Density-matrix bounds for propadienone (H₂CCCO) as it twists about C1–C2, (6e, 6o)

The model geometry is planar Cs, with these bond lengths in Å: C1–C2 1.31; C2–C3 1.27; C3–O 1.17; C1–H1 1.08; C1–H2 1.08. Angles: C3–C2–C1 160°, O–C3–C2 169°, H1–C1–C2 121°, H2–C1–C2 123°. Dihedrals: O–C3–C2–C1 180°, C3–C2–C1–H1 180°. From there the two halves turn rigidly about C1–C2, until the dihedral H1–C1–C2–C3 is θ = 180°, 160°, 140°, 125°, 110°, 100° and 90°. At each point H is the Coulomb Hamiltonian of 6 electrons in the 6 natural orbitals of a singlet CASSCF/def2-SVP solution, with 11 inner orbitals kept full. This finite model is defined by its integrals in double precision, and its lower bounds say nothing about the continuum.

Orbitals at 180° (main atomic weights):
1: π(C2–C3, C3–O); O 2p 45%, C3 2p 38%
2: mixed; C2 2p 56%, C3 2p 26%
3: π(C1–C2); C1 2p 40%, C2 2p 36%
4: π*(C1–C2, C3–O); C1 2p 45%, C3 2p 20%, O 2p 18%
5: in-plane π*(C2–C3, C3–O); C3 2p 49%, C2 2p 33%
6: π*(C–C, C–O); C3 2p 40%, C2 2p 32%

E(θ) is H's lowest singlet eigenvalue, in millihartree (mEh) from −189.385 hartree. The correlation energy will mean its depth below the restricted Hartree–Fock solution of H that is reached from Φ, the closed-shell determinant of these orbitals with most weight in that state. How do the lower bounds hold up along this path, and do MP2 or coupled cluster fall below them?

Energy bounds are rounded outwards (lower ones down, upper ones up), and MP2, CCSD and CCSD(T) energies towards E. The bounds' gaps, and the percentages that follow, come from the printed numbers.

⟨H⟩ is linear in the one- and two-electron density matrices (the moments), so its minimum under conditions that every state obeys is a lower bound, here certified in interval arithmetic. The minimizing moments are called the optimum. With annihilators a, occupations n = a†a and their total N, ⟨B†B⟩ ≥ 0 for any linear combination B of monomials aa (D), a†a† (Q) or a†a (G). For aaa (T1) or a†aa (T2), the three-electron terms cancel in ⟨B†B + BB†⟩ ≥ 0. The moments are spin-invariant, and obey the sum rules ⟨X(N − 6)⟩ = ⟨XS_z⟩ = 0 for X = 1 or a†a.

Full CI gives the trial state Ψ, which is numerically exact, so the gaps below are the lower bounds' own slack.
θ | natural occupations | weight of Φ | correlation energy | E ≤
180° | 1.95 1.94 1.89 0.12 0.06 0.04 | 0.89 | 90.4 | −91.694
160° | 1.95 1.94 1.88 0.12 0.06 0.04 | 0.89 | 90.5 | −91.034
140° | 1.95 1.94 1.88 0.12 0.06 0.04 | 0.89 | 90.6 | −89.323
125° | 1.95 1.95 1.88 0.12 0.05 0.05 | 0.89 | 90.7 | −87.779
110° | 1.95 1.95 1.88 0.13 0.05 0.05 | 0.89 | 90.8 | −86.456
100° | 1.95 1.95 1.88 0.13 0.05 0.05 | 0.89 | 90.8 | −85.892
90° | 1.95 1.95 1.88 0.13 0.05 0.05 | 0.89 | 90.8 | −85.685

Lower bounds, with each gap as a share of the correlation energy:
θ | DQ | DQG | DQG+T1 | DQG+T1+T2
180° | −563 (521%) | −101.05 (10%) | −94.26 (2.8%) | −92.055 (0.40%)
160° | −564 (523%) | −100.40 (10%) | −93.59 (2.8%) | −91.393 (0.40%)
140° | −567 (527%) | −98.72 (10%) | −91.87 (2.8%) | −89.680 (0.39%)
125° | −570 (532%) | −97.21 (10%) | −90.31 (2.8%) | −88.137 (0.39%)
110° | −575 (538%) | −95.94 (10%) | −88.98 (2.8%) | −86.817 (0.40%)
100° | −577 (541%) | −95.41 (10%) | −88.41 (2.8%) | −86.255 (0.40%)
90° | −579 (543%) | −95.21 (10%) | −88.21 (2.8%) | −86.050 (0.40%)
mean seconds | 0.08 | 0.2 | 0.3 | 2.0

Next is the DQG optimum, uncertified. An eigenvalue is the least value of a condition's mean square over B with coefficients of norm 1 (– if above −10⁻⁵).
θ | DQG gap | largest difference from Ψ's occupations | T1 eigenvalue | T2 eigenvalue | gap closed by T1
180° | 9.356 | 0.011 | −0.014 | −0.023 | 73%
160° | 9.366 | 0.011 | −0.014 | −0.023 | 73%
140° | 9.397 | 0.011 | −0.014 | −0.023 | 73%
125° | 9.431 | 0.011 | −0.014 | −0.023 | 73%
110° | 9.484 | 0.011 | −0.014 | −0.023 | 73%
100° | 9.518 | 0.012 | −0.014 | −0.023 | 74%
90° | 9.525 | 0.012 | −0.014 | −0.023 | 73%

At 180°, Ψ has the leading weights |222000⟩ 0.892, |220200⟩ 0.040, |202020⟩ 0.023 (digits are occupations of that point's natural orbitals, in order). The DQG optimum violates T1, for example on orbitals 1 [π(C2–C3, C3–O)], 2 [mixed] and 5 [in-plane π*(C2–C3, C3–O)]. For B = a₅↑a₂↑a₁↓ (braces are anticommutators), {B†, B} = n₁↓n₂↑n₅↑ + (1−n₁↓)(1−n₂↑)(1−n₅↑) = 1 − n₁↓ − n₂↑ − n₅↑ + n₁↓n₂↑ + n₁↓n₅↑ + n₂↑n₅↑ has the rounded mean 0.000 in Ψ, but −0.003 in that optimum. Alone, this inequality gives E ≥ −100.88, closing 1.8% of the gap.

That optimum also violates T2, for example on orbitals 2 [mixed], 5 [in-plane π*(C2–C3, C3–O)] and 6 [π*(C–C, C–O)]. For B = a†₆↑a₅↑a₂↑, {B†, B} = n₂↑n₅↑(1−n₆↑) + (1−n₂↑)(1−n₅↑)n₆↑ = n₆↑ + n₂↑n₅↑ − n₂↑n₆↑ − n₅↑n₆↑ has the mean 0.001 in Ψ, but −0.002 in that optimum. Alone, this inequality gives E ≥ −100.92, closing 1.4% of the gap.

At 90°, where the DQG gap is largest in mEh, Ψ has the leading weights |222000⟩ 0.891, |220200⟩ 0.042, |022020⟩ 0.019. The DQG optimum violates T1, for example on orbitals 1 [π(C2–C3)], 2 [π(C2–C3, C3–O)] and 5 [π*(C2–C3, C3–O)]. For B = a₅↑a₂↓a₁↑, {B†, B} = n₁↑n₂↓n₅↑ + (1−n₁↑)(1−n₂↓)(1−n₅↑) = 1 − n₁↑ − n₂↓ − n₅↑ + n₁↑n₂↓ + n₁↑n₅↑ + n₂↓n₅↑ has the mean 0.001 in Ψ, but −0.003 in that optimum. Alone, this inequality gives E ≥ −95.01, closing 2.1% of the gap.

That optimum also violates T2, for example on orbitals 1 [π(C2–C3)], 5 [π*(C2–C3, C3–O)] and 6 [π*(C–C, C–O)]. For B = a†₆↑a₅↑a₁↑, {B†, B} = n₁↑n₅↑(1−n₆↑) + (1−n₁↑)(1−n₅↑)n₆↑ = n₆↑ + n₁↑n₅↑ − n₁↑n₆↑ − n₅↑n₆↑ has the mean 0.001 in Ψ, but −0.003 in that optimum. Alone, this inequality gives E ≥ −95.04, closing 1.8% of the gap.

MP2, CCSD (iterated from the CISD amplitudes) and CCSD(T) are floating-point values for the same H, on the restricted Hartree–Fock solution that Φ relaxes to.
θ | HOMO–LUMO gap (hartree) | MP2 | CCSD | CCSD(T)
180° | 0.48 | −57.1 | −89.93 | −91.31
160° | 0.47 | −56.3 | −89.27 | −90.65
140° | 0.47 | −54.5 | −87.57 | −88.93
125° | 0.47 | −52.9 | −86.02 | −87.38
110° | 0.47 | −51.6 | −84.68 | −86.05
100° | 0.46 | −51.0 | −84.10 | −85.48
90° | 0.46 | −50.8 | −83.89 | −85.27
All the values shown lie above the upper bounds, and so above E.

One point's lower bound and another's upper bound enclose E(90°) − E(180°), which the trial energies put at 6.009.
conditions | at least | at most | width over that
DQG | −95.21 − (−91.694) = −3.516 | −85.685 − (−101.05) = 15.365 | 314%
DQG+T1 | −88.21 − (−91.694) = 3.484 | −85.685 − (−94.26) = 8.575 | 85%
DQG+T1+T2 | −86.050 − (−91.694) = 5.644 | −85.685 − (−92.055) = 6.37 | 12%
DQG+T1+T2 proves that 180° is the lowest of these points in this orbital space, whereas DQG+T1 cannot rule out 160° or 140°.